How many s, p, d, f and g electrons does Cm⁸⁺ have?

The curium ion Cm⁸⁺ has 88 electrons and a fixed nucleus, with H = Σᵢ(−½∇ᵢ² − 96/rᵢ) + W (continuum, nonrelativistic, atomic units), where W sums 1/rᵢⱼ over 3828 pairs. Let n count the electrons with orbital angular momentum l. Bound ⟨n⟩ in an exact ground state, of energy E.

Bounds are rounded outwards (lower ones down, upper ones up). The gap and percentages come from the printed numbers.

The Hartree–Fock determinant [Xe] 4f¹⁴ 5d¹⁰ 5f⁵ 6s² 6p³ ⁹H gives E ≤ −28377. So for any number t, a lower bound L on H + tn gives, in the ground state, t⟨n⟩ ≥ L − E ≥ L + 28377. Smearing the 88 electrons to Gaussians of width s lowers their repulsion, and their difference from a screening charge (charges q shaped like exp(−r²/a²)) has a positive Coulomb energy. Dropping that square gives Onsager's inequality W ≥ Σᵢu(rᵢ) − D, with u(r) = maxₛ[Σq erf(r/√(a² + s²))/r − 1/(√(2π)s)] and D = ΣΣqq′/√(π(a² + a′²)). That leaves independent electrons, whose lowest levels we add up. At t = 0, (q, a) = (3.5, 0.021), (14.1, 0.077), (35.5, 0.23), (34.4, 0.69) gives D ≤ 10646.02 (the unrounded sum of self-energies near 233, 1030, 2186, 684 and cross terms near 698, 607, 197, 2329, 788, 1895). At a few radii, with one term for each Gaussian and the smeared electron's self-energy last, adding the terms as rounded:

r | best s | u(r) | screened charge 96 − ru
0.01 | 0.011 | 157 + 203 + 174 + 56 − 36 = 554 | 90.5
0.03 | 0.016 | 104 + 193 + 173 + 56 − 25 = 501 | 81.0
0.1 | 0.035 | 35.0 + 127.7 + 162.1 + 55.8 − 11.4 = 369.2 | 59.1
0.3 | 0.082 | 11.7 + 47.0 + 108.6 + 52.6 − 4.9 = 215.0 | 31.5
1 | 0.29 | 3.50 + 14.10 + 35.50 + 32.38 − 1.38 = 84.10 | 11.9
3 | 1.2 | 1.17 + 4.70 + 11.83 + 11.44 − 0.33 = 28.81 | 9.6

Lower bounds on the filled levels of −½∇² − 96/r + u are 1s² −4068.92, 2s² −720.61, 2p⁶ −700.39, 3s² −188.91, 3p⁶ −178.44, 3d¹⁰ −158.36, 4s² −52.57, 4p⁶ −47.56, 4d¹⁰ −38.04, 4f¹⁴ −24.72, 5s² −14.88, 5p⁶ −12.84, 5d¹⁰ −9.17, 6s² −5.38, 5f⁸ −4.78, so E ≥ −18177.94 − 10646.02 ≥ −28824. That gap, 447 or 1.6% of the upper bound's size, gets divided by t, so t can't be small, while a large t distorts the atom.

The term tn shifts every level of one l by t, so t > 0 bounds the count from below and t < 0 from above. Each time the screening is refitted and the levels are refilled. An l that the determinant leaves empty is only lowered. The table has the best t tried from a round series, and, if that gives information, a smaller and a larger one.

l | t | L | count
s | 100 | −28106 | ≥ 2.7
s | 200 | −27529 | ≥ 4.2
s | 500 | −26329 | ≥ 4.0
s | −20 | −29218 | ≤ 42.1
s | −50 | −30242 | ≤ 37.3
s | −100 | −32545 | ≤ 41.7
p | 70 | −27651 | ≥ 10.3
p | 150 | −26691 | ≥ 11.2
p | 300 | −25542 | ≥ 9.4
p | −20 | −29564 | ≤ 59.4
p | −50 | −30983 | ≤ 52.2
p | −100 | −34029 | ≤ 56.6
d | 20 | −28378 | ≥ −0.1 (no information)
d | 50 | −27864 | ≥ 10.2
d | 100 | −27364 | ≥ 10.1
d | −20 | −29644 | ≤ 63.4
d | −50 | −31190 | ≤ 56.3
d | −100 | −34396 | ≤ 60.2
f | 3000 | −28383 | ≥ −0.1 (no information)
f | −20 | −29488 | ≤ 55.6
f | −50 | −30769 | ≤ 47.9
f | −100 | −33579 | ≤ 52.1
g | −15 | −28998 | ≤ 41.4
g | −30 | −29408 | ≤ 34.4
g | −70 | −30992 | ≤ 37.4

With the s levels raised by 200, (q, a) = (3.2, 0.02), (13.3, 0.073), (32.6, 0.22), (38.3, 0.67) gives D ≤ 10306.59 and, per electron, the lower bounds 1s² −3877.75, 2p⁶ −708.73, 2s² −528.73, 3p⁶ −184.99, 3d¹⁰ −165.32, 4p⁶ −51.08, 4d¹⁰ −41.68, 4f¹⁴ −28.67, 5p⁶ −13.84, 5d¹⁰ −10.04, 5f¹⁴ −5.39, 6p² −4.94, so H + tn ≥ −17221.92 − 10306.59 ≥ −27529. Compared with t = 0, the filling has 6 more in 5f and 2 more in 6p, with 2 fewer in 3s, 2 fewer in 4s, 2 fewer in 5s and 2 fewer in 6s. Hence the s count is ≥ (−27529 + 28377)/200 ≥ 4.2.

With the p levels raised by 150, (q, a) = (3.2, 0.02), (12.9, 0.073), (32.8, 0.21), (37.9, 0.72) gives D ≤ 10100.27 and, per electron, the lower bounds 1s² −4079.89, 2s² −730.42, 2p⁶ −560.50, 3s² −197.51, 3d¹⁰ −167.24, 4s² −59.48, 4d¹⁰ −45.06, 3p⁶ −37.15, 4f¹⁴ −31.91, 5s² −18.34, 5d¹⁰ −12.23, 5f¹⁴ −7.25, 6s² −6.52, 6d⁶ −4.46, so H + tn ≥ −16590.52 − 10100.27 ≥ −26691. Compared with t = 0, the filling has 6 more in 5f and 6 more in 6d, with 6 fewer in 4p and 6 fewer in 5p. Hence the p count is ≥ (−26691 + 28377)/150 ≥ 11.2.

With the d levels lowered by 50, (q, a) = (4.4, 0.024), (18.4, 0.091), (32.8, 0.29), (30.4, 1.4) gives D ≤ 8664.92 and, per electron, the lower bounds 1s² −4101.80, 2s² −753.64, 2p⁶ −733.05, 3d¹⁰ −241.30, 3s² −221.45, 3p⁶ −211.05, 4d¹⁰ −114.66, 4s² −78.66, 5d¹⁰ −75.70, 4p⁶ −73.76, 6d¹⁰ −60.85, 7d¹⁰ −54.87, 8d¹⁰ −52.73, 4f² −52.64, so H + tn ≥ −22524.64 − 8664.92 ≥ −31190. Compared with t = 0, the filling has 10 more in 6d, 10 more in 7d and 10 more in 8d, with 12 fewer in 4f, 2 fewer in 5s, 6 fewer in 5p, 8 fewer in 5f and 2 fewer in 6s. Hence the d count is ≤ (−31190 + 28377)/(−50) ≤ 56.3.

Taking the best rows, and that each count lies between 0 and 88:

l | determinant | certified
s | 2 + 2 + 2 + 2 + 2 + 2 | 4.2 to 37.3
p | 6 + 6 + 6 + 6 + 3 | 11.2 to 52.2
d | 10 + 10 + 10 | 10.2 to 56.3
f | 14 + 5 | 0.0 to 47.9
g | 0 | 0.0 to 34.4

The lower bounds account for 25.6 of the 88 electrons, or 29%. The table shows a positive mean count for s, p and d, and leaves that open for f and g.